Bazley's bounds for two electrons on a 3-sphere

Two electrons on the surface of a 3-sphere in ℝ⁴ have H = −½(∇₁² + ∇₂²) + V, with V = 3/r along the chord r, for unit radius. For a radius of 3 bohr the energy is E/9 hartree. E is the lowest level of symmetry ³P°, whose states are functions of r times z₁ − z₂.

Bounds are rounded outwards (lower ones down, upper ones up). Gaps and other percentages come from the printed numbers.

Write the state as f(r) times the free state with orbital momenta 0 and 1. On f, H = 3/2 + K + V, and means ⟨…⟩ have the weight r⁴(4 − r²)^(1/2) on [0, 2]. Here Krᵏ = ¼k(k + 6) rᵏ − k(k + 3) rᵏ⁻², so Kr² = −10 + 4r² and Kr⁴ = −28r² + 10r⁴. ⟨Krᵏ⟩ = 0 and ⟨r⟩ = μ = (512/105)/π ≈ 1.552140 give ⟨r⁻¹⟩ = (7/16)μ, ⟨r²⟩ = 5/2, ⟨r³⟩ = (8/3)μ, ⟨r⁴⟩ = 7, ⟨r⁵⟩ = (256/33)μ, ⟨r⁶⟩ = 21, ⟨r⁷⟩ = (10240/429)μ, ⟨r⁸⟩ = 66 and ⟨r⁹⟩ = (32768/429)μ.

K has eigenfunctions f₀ = 1, f₁ = 1 − (2/5)r² and f₂ = 1 − r² + (3/14)r⁴, at 0, 4 and 10, and ⟨f₁²⟩ = ⟨1 − (4/5)r² + (4/25)r⁴⟩ = 1 − 2 + 28/25 = 3/25 and ⟨f₂²⟩ = ⟨1 − 2r² + (10/7)r⁴ − (3/7)r⁶ + (9/196)r⁸⟩ = 1 − 5 + 10 − 9 + 297/98 = 3/98. If P projects on the first n, Schwarz's inequality gives Bazley's V ≥ P(PV⁻¹P)⁻¹P. K plus this smaller operator is an n × n matrix with all other levels untouched, so its levels are lower bounds. V⁻¹ = r/3 needs
⟨f₀|r|f₀⟩ = ⟨r⟩ = μ
⟨f₀|r|f₁⟩ = ⟨r − (2/5)r³⟩ = μ − (16/15)μ = −(1/15)μ
⟨f₁|r|f₁⟩ = ⟨r − (4/5)r³ + (4/25)r⁵⟩ = μ − (32/15)μ + (1024/825)μ = (89/825)μ
⟨f₀|r|f₂⟩ = ⟨r − r³ + (3/14)r⁵⟩ = μ − (8/3)μ + (128/77)μ = −(1/231)μ
⟨f₁|r|f₂⟩ = ⟨r − (7/5)r³ + (43/70)r⁵ − (3/35)r⁷⟩ = μ − (56/15)μ + (5504/1155)μ − (2048/1001)μ = −(19/1365)μ
⟨f₂|r|f₂⟩ = ⟨r − 2r³ + (10/7)r⁵ − (3/7)r⁷ + (9/196)r⁹⟩ = μ − (16/3)μ + (2560/231)μ − (10240/1001)μ + (24576/7007)μ = (557/21021)μ.
Normalized, V⁻¹ ≈ [[0.5174, −0.09957, −0.01280], [−0.09957, 0.4651, −0.1188], [−0.01280, −0.1188, 0.4478]], which is inverted before rounding.
n = 1 gives the level 3/(μ) ≈ 1.933 < 4, so E − 3/2 ≥ 1.932.
For n = 2, inverting and adding K gives [[2.016, 0.432], [0.432, 6.242]], with lowest eigenvalue 4.129 − √(2.113² + 0.432²) ≈ 1.972 < 10, so E − 3/2 ≥ 1.972.
For n = 3, inverting and adding K gives [[2.0302, 0.4821, 0.1859], [0.4821, 6.4208, 0.6561], [0.1859, 0.6561, 12.4124]], with lowest eigenvalue 1.977 < 18, so E − 3/2 ≥ 1.976.

From above, ⟨1/r − (2/5)r⟩ = (7/16)μ − (2/5)μ = (3/80)μ and ⟨1/r − (4/5)r + (4/25)r³⟩ = (7/16)μ − (4/5)μ + (32/75)μ = (77/1200)μ give the Ritz matrix [[2.037, 0.504], [0.504, 6.490]], with lowest eigenvalue 4.2635 − √(2.2265² + 0.504²) ≈ 1.981. Here are the bounds on E − 3/2, with gaps relative to V's shift of this level, about 1.98.
n | lower | upper | gap
1 | 1.932 | 2.038 | 5.4%
2 | 1.9722 | 1.9809 | 0.44%
4 | 1.97770 | 1.97856 | 0.043%
8 | 1.978359 | 1.978431 | 0.0036%
16 | 1.9784201 | 1.9784256 | 0.00028%
32 | 1.97842497 | 1.97842535 | 1.9×10⁻⁵%
The last step divides the gap by 0.00028/(1.9×10⁻⁵) ≈ 15 ≈ 2^3.9, and 97% of the rest is the lower bound's, measured from the middle of the final enclosure. Even functions miss the cusp f′(0)/f(0) = 3/4. Inner projections and Rayleigh–Ritz on 4 powers of r, odd ones included (10 ms), give 1.9784253387 ≤ E − 3/2 ≤ 1.9784253416. Altogether 3.4784253387 ≤ E ≤ 3.4784253416.